Boundary terms in a cluster bound for the Hubbard model on a chain with four-rings and five sites per cell at n = 1

Spin-½ electrons move on an infinite one-dimensional lattice with sites A, B, C, D and E in each cell. Each cell's bonds, with the far end's cell offset in brackets, are of four types:
  α: A–D, B–D
  β: A–E, B–C(1)
  γ: C–D, D–E(1)
  δ: C–E
Coordination numbers are 2 for A and B, 3 for C and E, and 4 for D.

  H = −Σ_bonds t T_ij + Σ_sites (U/2) q_i²,

with T_ij = Σ_σ (c†_iσ c_jσ + h.c.) and q_i = n_i − 1. Here t = 1 and U = 4. There is n = 1 electron per site, and e is the ground-state energy per site.

Take the cluster A0 B0 C0 D0 E0 E1, with sites numbered 1 to 6 in that order. Sites are named by position, so B1 is site B of cell 1. Which equalities between the means of equivalent operators raise its lower bound on e most, once the weights of H's own terms are optimized?

Bounds are rounded outwards (lower ones down, upper ones up). Gaps and percentages come from the printed numbers.

Averaging a ground state over the lattice's symmetries keeps its energy and gives equivalent terms equal means. The equivalent sites are A ~ B and C ~ E. So if a cluster operator h has the same total coefficient, for each type of term, as one cell of H, then 5e = ⟨h⟩, which is at least the lowest level λ of h over all sectors of particle number and Sᶻ. Particle–hole symmetry makes a chemical potential unnecessary. A cluster's means refer to the lowest state of h, or to a mixture if there are several. The cluster has the bonds α 14 24, β 15, γ 34 46, δ 35. Equal weights give
  h = −(T_14 + T_24 + T_34 + T_35 + T_46) − 2 T_15 + 2(q_1² + q_2² + q_4²) + (4/3)(q_3² + q_5² + q_6²),
and e ≥ −0.9589. The largest sector has 400 states. Some of the means that should agree are (uncertified)
  q_1² 0.309, q_2² 0.108;
  q_3² 0.131, q_5² 0.330, q_6² 0.155;
  T_14 0.339, T_24 0.909;
  T_34 0.687, T_46 1.135.
The optimized weights round to
  h = −1.65 T_14 − 0.35 T_24 − 2 T_15 − 1.27 T_34 − 0.73 T_46 − T_35 + 4.02 q_1² − 0.02 q_2² + 0.98 q_3² + 2.67 q_5² + 0.35 q_6² + 2 q_4².
With 0, 1, 2, … electrons the lowest levels are about 10.00, 3.87, −0.64, −2.46, −3.73, −4.102, −4.102, −4.102, −3.73, −2.46, −0.64, 3.87, 10.00. The proved minimum gives e ≥ −4.1022/5 ≥ −0.8205. A separate certificate, not shown, has less rounded coefficients, and its own minimum over all particle numbers gives −0.8204.

Upper bounds come from trial states. Uncorrelated sites, filled at random so as to minimize just the on-site terms, have energy 0. A Hartree–Fock state in a doubled cell (local spins up to 0.41, hardly any net spin) gives e ≤ −0.5921. Matrix-product states of bond dimension 16, 40 and 100 give e ≤ −0.6572, −0.6686 and −0.6711. A gap is the distance from a lower bound to −0.6711, relative to the energy 0.6711 gained over the uncorrelated sites.

If operators F and G are equivalent in the lattice, a multiple of F − G may be added to h, and the best one forces ⟨F⟩ = ⟨G⟩. We write S_i for the spin at i, X_ij = Σ_σ (c†_iσ c_jσ + h.c.)(n_i,−σ − ½), Y_ij = Σ_σ (c†_iσ c_jσ + h.c.)(n_i,−σ − n_j,−σ)², S_ij = ½ c†_i σ c_j + h.c. (σ being the Pauli matrices) and R_kij = c†_k↑ c†_k↓ (c_i↓ c_j↑ + c_j↓ c_i↑) + h.c. For the five types of operator whose means disagree most, among simple ones on up to three orbitals, imposing just the most violated relation gives
  S_4·S_13 − S_4·S_26, with mean 0.133: e ≥ −0.8149;
  X_31 − X_62, with mean 0.132: e ≥ −0.8138;
  S_1·S_26 − S_2·S_13, with mean 0.100: e ≥ −0.8170;
  q_6² T_24 − q_3² T_14, with mean 0.095: e ≥ −0.8144;
  S_3·S_26 − S_6·S_13, with mean 0.079: e ≥ −0.8139.
Each step below makes such trials and keeps the best, reoptimizing all coefficients. An arrow is a translation, and ~ another symmetry.
step | F | G | their sites | ⟨F⟩, ⟨G⟩ before | both after | lower bound | its rise as a share of the starting gap
1 | X_31 | X_62 | C0 A0 ~ E1 B0 | 0.149, 0.017 | 0.132 | −0.8138 | 4.4%
2 | S_4·S_13 | S_4·S_26 | D0 A0 C0 ~ D0 B0 E1 | −0.056, −0.117 | −0.078 | −0.8125 | 0.9%
3 | S_1·S_26 | S_2·S_13 | A0 B0 E1 ~ B0 A0 C0 | −0.012, −0.071 | −0.030 | −0.8109 | 1.1%
4 | X_12 | X_21 | A0 B0 ~ B0 A0 | 0.029, −0.011 | 0.016 | −0.8103 | 0.4%
5 | R_613 | R_326 | E1 A0 C0 ~ C0 B0 E1 | −0.002, −0.029 | −0.011 | −0.8096 | 0.5%
6 | X_13 | X_26 | A0 C0 ~ B0 E1 | 0.100, 0.054 | 0.098 | −0.8093 | 0.2%
7 | S_1·S_6 | S_2·S_3 | A0 E1 ~ B0 C0 | 0.098, 0.078 | 0.096 | −0.8092 | 0.1%
8 | S_3·S_26 | S_6·S_13 | C0 B0 E1 ~ E1 A0 C0 | −0.056, −0.065 | −0.063 | −0.8090 | 0.1%
9 | R_612 | R_312 | E1 A0 B0 ~ C0 A0 B0 | 0.002, −0.009 | −0.004 | −0.8088 | 0.1%
10 | Y_24 | Y_14 | B0 D0 ~ A0 D0 | 0.362, 0.350 | 0.352 | −0.8087 | 0.1%
11 | q_1² T_34 | q_2² T_46 | A0 C0 D0 ~ B0 D0 E1 | 0.192, 0.183 | 0.191 | −0.8087 | 0%
12 | S_2·S_4 | S_1·S_4 | B0 D0 ~ A0 D0 | −0.093, −0.101 | −0.098 | −0.8086 | 0.1%

At step 5 the largest mismatch, 0.028 between X_13 and X_26, would have gained 0.0001, against 0.0007 for the one kept.

Optimizing the weights of H's terms imposes 5 relations and gives −0.8204. Whole families, with P_ij = c†_i↑ c†_i↓ c_j↓ c_j↑ + h.c., add to that:
family | more relations | lower bound | share of that gap closed
+ S_k·S_ij | 8 | −0.8101 | 6.9%
+ X_ij | 6 | −0.8123 | 5.4%
+ q_k² T_ij | 6 | −0.8138 | 4.4%
+ q_k² S_i·S_j | 14 | −0.8161 | 2.9%
+ R_kij | 8 | −0.8175 | 1.9%
+ q_k T_ij | 8 | −0.8178 | 1.7%
+ Y_ij | 2 | −0.8185 | 1.3%
+ q_i² q_j² | 4 | −0.8187 | 1.1%
+ S_i·S_j | 4 | −0.8187 | 1.1%
+ P_ij | 4 | −0.8202 | 0.1%
+ q_i q_j | 4 | −0.8202 | 0.1%
+ the families on up to two orbitals together | 24 | −0.8102 | 6.8%
+ the families on up to three orbitals together | 68 | −0.8081 | 8.2%
The first eight families' largest mismatches at the optimized weights are S_4·S_13 −0.049 against S_4·S_26 −0.182; X_31 0.149 against X_62 0.017; q_6² T_24 0.118 against q_3² T_14 0.023; q_4² S_2·S_3 0.029 against q_4² S_1·S_6 0.013; R_612 0.010 against R_312 −0.018; q_6 T_12 0.010 against q_3 T_12 −0.018; Y_14 0.400 against Y_24 0.351; q_2² q_6² 0.050 against q_1² q_3² 0.032.
The last row took 4 s from a warm start, and the twelve chosen relations reach 96% of its gain over their starting point.

The gap 0.1370 of the best bound splits among the terms of H by the difference of their uncertified means:
term | coefficient per site | mean in the bound | in the best trial state | part of the gap
q_i² on A and B | 0.8 | 0.2001 | 0.1883 | −0.009
q_i² on C and E | 0.8 | 0.1959 | 0.2139 | 0.014
q_i² on D | 0.4 | 0.3077 | 0.2596 | −0.019
T_ij on α bonds | −0.4 | 0.5069 | 0.7294 | −0.089
T_ij on β bonds | −0.4 | 1.3569 | 1.0516 | 0.122
T_ij on γ bonds | −0.4 | 1.1135 | 0.7119 | 0.161
T_ij on δ bonds | −0.2 | 0.2856 | 0.4981 | −0.043

Result: −0.8081 ≤ e ≤ −0.6711, a gap of 20%. The lower bound comes from adding the families on up to three orbitals together, by a separate certificate that is not shown. The best mean-field energy found, −0.5921, is too high by 0.0790 to 0.2160.